Two-dimensional He⁺ in a strip of width 2, odd in z: a lower bound from the local energy, built term by term

An electron moves in the xz plane at distance r from a charge 2 fixed at the origin, and at distance ρ from the z axis. A hard wall confines it to ρ ≤ 1. E is the lowest level that is odd in z. In atomic units
  H = −∇²/2 + V, with V = −2/r.
A large variational calculation gives E ≈ −0.15091 (computed). The task is to prove a lower bound without a basis set.

The configurations are 0 ≤ ρ ≤ r with ρ ≤ 1. The lowest state is unique and has no nodes beyond those that its symmetry forces, so it is χ times a function of r and ρ², where χ = z. As ∇²χ = 0, ∇²(χf) = χΔf, where Δf = ∇²f + 2∇χ·∇f/χ. Then, off the axis,
  |∇r|² = 1, |∇ρ|² = 1, ∇r·∇ρ = ρ/r, Δr = 3/r, Δρ = 0.

The local energy of φ = χ exp(−S) is
  W = Hφ/φ = V + ΔS/2 − |∇S|²/2.
For any state ψ of this form, integration by parts gives ⟨ψ|H − W|ψ⟩ = ∫|∇ψ − ψ∇φ/φ|²/2 ≥ 0, so E ≥ inf W (Barta's inequality). Here S must be finite inside the region. It may have cusps, but no kink across a line, which would add a delta function to W. W is concave in the coefficients of S, so optimizing them is a convex problem with one constraint for each configuration, and only a few constraints are active. Adding a multiple of f to S changes W at the rate Δf/2 − ∇S·∇f. It can raise the best bound by at most its coefficient times the sum of these rates, weighted by the active constraints' Lagrange multipliers. Limits are for ε → 0⁺. Where W diverges, the constraint is that its leading coefficient is not negative, and the rates are those of that coefficient. The rates use the printed coefficients. Multipliers and optimized values are only computed. The multipliers add up to 1, apart from those where W diverges, and negligible ones are left out. “Proved” means that W ≥ the bound, with its denominators cleared, was verified rigorously for all configurations by Bernstein subdivision. Proved bounds are rounded down, and the gaps and their percentages come from the bounds and E as printed.

Start with S = αr + β ln(1 − ρ²), for which
  W = (3α − 4)/(2r) − α²/2 − β/(1 − ρ²) + 2αβρ²/(r(1 − ρ²)) − 2(β² + β)ρ²/(1 − ρ²)².
With β = −0.3 and α = 1.4, E ≥ −0.78 is proved, which leaves a gap of 0.63 to the computed E.
At the optimum, the active constraints are:
  (1) r = 0.59, ρ = 0.59 (perpendicular to the axis): multiplier 0.71
  (2) r = 1/ε, ρ = 0 (far away, along the axis): W → −α²/2 − β, multiplier 0.29
Constraint (1) lies on r = ρ, where
  W = (3α − 4)/(2ρ) − β/(1 − ρ²) − 2βρ²/(1 − ρ²)² − (α − 2βρ/(1 − ρ²))²/2.

Each new term comes from a scan of simple ones, with constants sized from the variational wave function. Every candidate in turn is added, with all the coefficients roughly optimized, and one is picked by how much of the gap it closes, with a penalty for a long Δf. The other candidates shown are sampled afterwards, favouring those that gain, but leaving out any that beat it or nearly tie. Pairs of the candidates shown are tried too, though some may be skipped. A pair is kept only if it looks clearly better than those tried that include the term picked and have no tiny coefficient. The search also tries dropping a term that it added earlier, or changing any constant in it. These tries are reported only when they are adopted.

Round 1. About 50 candidates are tried for a term γf, including these:
  f = ln(3 + r), Δf = 3/(r(3 + r)) − 1/(3 + r)².
  f = ρ⁶, Δf = 30ρ⁴.
  f = ρ⁴, Δf = 12ρ².
  f = ρ²/(2 + r²), Δf = 2/(2 + r²) − 16ρ²/(2 + r²)² + 8r²ρ²/(2 + r²)³.
With all the coefficients optimized again:
  f | rates at (1), (2) | weighted sum | best γ | bound
  ln(3 + r) | 0.13, 0 | 0.092 | 0.60 | −0.72
  ρ⁶ | 0.98, 0 | 0.70 | 0.46 | −0.55
  ρ⁴ | 0.49, 0 | 0.35 | 0.31 | −0.65
  ρ²/(2 + r²) | −0.87, 0 | −0.62 | −1.0 | −0.34
Keep ρ²/(2 + r²), so that S = αr + β ln(1 − ρ²) + γρ²/(2 + r²).
With γ = −1, β = −0.87 and α = 1.45, E ≥ −0.35 is proved, which leaves a gap of 0.20.
At the optimum, the active constraints are:
  (1) r = 0.83, ρ = 0 (along the axis): W = −α²/2 + 150α/83 − β + 10000γ/26889 − 200/83, multiplier 0.85
  (2) r = 0.75, ρ = 0.75 (perpendicular to the axis): multiplier 0.15
Constraint (1) lies on ρ = 0, where
  W = (3α − 4)/(2r) − α²/2 − β + γ/(2 + r²).

Round 2. About 50 candidates are tried for a term δf, including these:
  f = ρ²/(3 + r)², Δf = 2/(3 + r)² − 14ρ²/(r(3 + r)³) + 6ρ²/(3 + r)⁴.
  f = rρ²/(5 + r²), Δf = 2r/(5 + r²) + 7ρ²/(r(5 + r²)) − 20rρ²/(5 + r²)² + 8r³ρ²/(5 + r²)³.
  f = ρ⁴.
  f = ρ⁴/r, Δf = 12ρ²/r − 9ρ⁴/r³.
With all the coefficients optimized again:
  f | rates at (1), (2) | weighted sum | best δ | bound
  ρ²/(3 + r)² | 0.068, −0.36 | 0.0038 | 14 | −0.322
  rρ²/(5 + r²) | 0.146, −0.649 | 0.027 | 0.96 | −0.326
  ρ⁴ | 0, −3.3 | −0.50 | −0.17 | −0.269
  ρ⁴/r | 0, −5.6 | −0.84 | −0.14 | −0.243
Keep ρ⁴/r, so that S = αr + β ln(1 − ρ²) + γρ²/(2 + r²) + δρ⁴/r.
With δ = −0.14, γ = −1.04, β = −0.99 and α = 1.46, E ≥ −0.244 is proved, which leaves a gap of 0.093.
At the optimum, the active constraints are:
  (1) r = 0.84, ρ = 0.3 (at 21° to the axis): multiplier 0.97
  (2) r = 0.86, ρ = 0.86 (perpendicular to the axis): multiplier 0.03

Round 3. About 50 candidates are tried for a term ηf, including these:
  f = ρ⁴/r³, Δf = 12ρ²/r³ − 21ρ⁴/r⁵.
  f = rρ², Δf = 2r + 7ρ²/r. It makes εW → η at r = 1/ε, ρ = 0, so η ≥ 0.
  f = r²/(1 + r), Δf = 8/(1 + r) − 7r/(1 + r)² + 2r²/(1 + r)³.
  f = ln(5 + r²), Δf = 8/(5 + r²) − 4r²/(5 + r²)².
  f = r/(0.05 + ρ²), Δf = 3/(r(0.05 + ρ²)) − 2r/(0.05 + ρ²)² − 4ρ²/(r(0.05 + ρ²)²) + 8rρ²/(0.05 + ρ²)³. It makes εW → −400η at r = 1/ε, ρ = 0, so η ≤ 0.
  f = r/(0.1 + ρ²), Δf = 3/(r(0.1 + ρ²)) − 2r/(0.1 + ρ²)² − 4ρ²/(r(0.1 + ρ²)²) + 8rρ²/(0.1 + ρ²)³. It makes εW → −100η at r = 1/ε, ρ = 0, so η ≤ 0.
With all the coefficients optimized again:
  f | rates at (1), (2) | weighted sum | best η | bound
  ρ⁴/r³ | 0.62, −12 | 0.24 | 0.0081 | −0.241
  rρ² | 0.60, −12 | 0.22 | no gain (meaning under about 1% of what is left to gain)
  r²/(1 + r) | 0.27, −3.7 | 0.15 | 0.18 | −0.215
  ln(5 + r²) | 0.18, −1.5 | 0.13 | 0.35 | −0.203
  r/(0.05 + ρ²) | 82, 11 | 80 | no gain
  r/(0.1 + ρ²) | 29, 9.3 | 28 | no gain
Keep ln(5 + r²), so that S = αr + β ln(1 − ρ²) + γρ²/(2 + r²) + δρ⁴/r + η ln(5 + r²).
With η = 0.36, δ = −0.15, γ = −1.04, β = −0.993 and α = 1.36, E ≥ −0.205 is proved, which leaves a gap of 0.054.
At the optimum, the active constraints are:
  (1) r = 1.33, ρ = 0.29 (at 13° to the axis): multiplier 0.72
  (2) r = 0.42, ρ = 0.31 (at 48° to the axis): multiplier 0.26
  (3) r = 0.89, ρ = 0.89 (perpendicular to the axis): multiplier 0.02

Round 4. About 45 candidates are tried for a term ζf, including these:
  f = rρ²/(5 + r²).
  f = r², Δf = 8. It makes ε²W → −2ζ² at r = 1/ε, ρ = 0, so ζ = 0.
  f = ln(2 + r²), Δf = 8/(2 + r²) − 4r²/(2 + r²)².
  f = ρ⁴/(5 + r²), Δf = 12ρ²/(5 + r²) − 24ρ⁴/(5 + r²)² + 8r²ρ⁴/(5 + r²)³.
With all the coefficients optimized again:
  f | rates at (1), (2), (3) | weighted sum | best ζ | bound
  rρ²/(5 + r²) | 0.11, 0.12, −2.9 | 0.052 | 0.30 | −0.194
  ln(2 + r²) | −0.33, 1.1, −4.6 | −0.044 | −0.083 | −0.202
  ρ⁴/(5 + r²) | 0.062, 0.075, −3.5 | −0.0059 | no gain
Keep rρ²/(5 + r²), so that S = αr + β ln(1 − ρ²) + γρ²/(2 + r²) + δρ⁴/r + η ln(5 + r²) + ζrρ²/(5 + r²).
With ζ = 0.3, η = 0.36, δ = −0.13, γ = −1.1, β = −0.965 and α = 1.351, E ≥ −0.195 is proved, which leaves a gap of 0.044.
At the optimum, the active constraints are:
  (1) r = 1.34, ρ = 0.38 (at 16° to the axis): multiplier 0.63
  (2) r = 0.39, ρ = 0.22 (at 34° to the axis): multiplier 0.19
  (3) r = 0.71, ρ = 0.16 (at 13° to the axis): multiplier 0.15
  (4) r = 0.87, ρ = 0.87 (perpendicular to the axis): multiplier 0.03

Round 5. About 40 candidates are tried for a term κf, including these:
  f = ρ⁴.
  f = r²/(5 + r²), Δf = 200/(5 + r²)³.
  f = ρ²/(0.3 + r), Δf = 2/(0.3 + r) − 7ρ²/(r(0.3 + r)²) + 2ρ²/(0.3 + r)³.
  f = ρ⁴/(0.5 + r²), Δf = 12ρ²/(0.5 + r²) − 24ρ⁴/(0.5 + r²)² + 8r²ρ⁴/(0.5 + r²)³.
  f = ρ⁴/(3 + r)³, Δf = 12ρ²/(3 + r)³ − 33ρ⁴/(r(3 + r)⁴) + 12ρ⁴/(3 + r)⁵.
  f = ρ⁴/(1 + r)³, Δf = 12ρ²/(1 + r)³ − 33ρ⁴/(r(1 + r)⁴) + 12ρ⁴/(1 + r)⁵.
  f = ρ²/(0.3 + r)², Δf = 2/(0.3 + r)² − 14ρ²/(r(0.3 + r)³) + 6ρ²/(0.3 + r)⁴.
The rates are left out, because not all their weighted sums are reliable.
With all the coefficients optimized again:
  f | best κ | bound
  ρ⁴ | 0.15 | −0.185
  r²/(5 + r²) | −0.18 | −0.192
  ρ²/(0.3 + r) | no gain
  ρ⁴/(0.5 + r²) | −0.18 | −0.189
  ρ⁴/(3 + r)³ | −5.4 | −0.193
  ρ⁴/(1 + r)³ | −2.2 | −0.186
  ρ²/(0.3 + r)² | no gain
Keep ρ⁴, so that S = αr + β ln(1 − ρ²) + γρ²/(2 + r²) + δρ⁴/r + η ln(5 + r²) + ζrρ²/(5 + r²) + κρ⁴.
With κ = 0.15, ζ = 0.4, η = 0.43, δ = −0.26, γ = −1.07, β = −0.937 and α = 1.351, E ≥ −0.186 is proved, which leaves a gap of 0.035.

In all, S = 1.351r − 0.937 ln(1 − ρ²) − 1.07ρ²/(2 + r²) − 0.26ρ⁴/r + 0.43 ln(5 + r²) + 0.4rρ²/(5 + r²) + 0.15ρ⁴
gives E ≥ −0.186. The gap is 5.6% of the first one. Optimized, all the terms give −0.185, and leaving out one that was added earlier would give:
  without ρ²/(2 + r²): −0.39
  without ρ⁴/r: −0.218
  without ln(5 + r²): −0.228
  without rρ²/(5 + r²): −0.202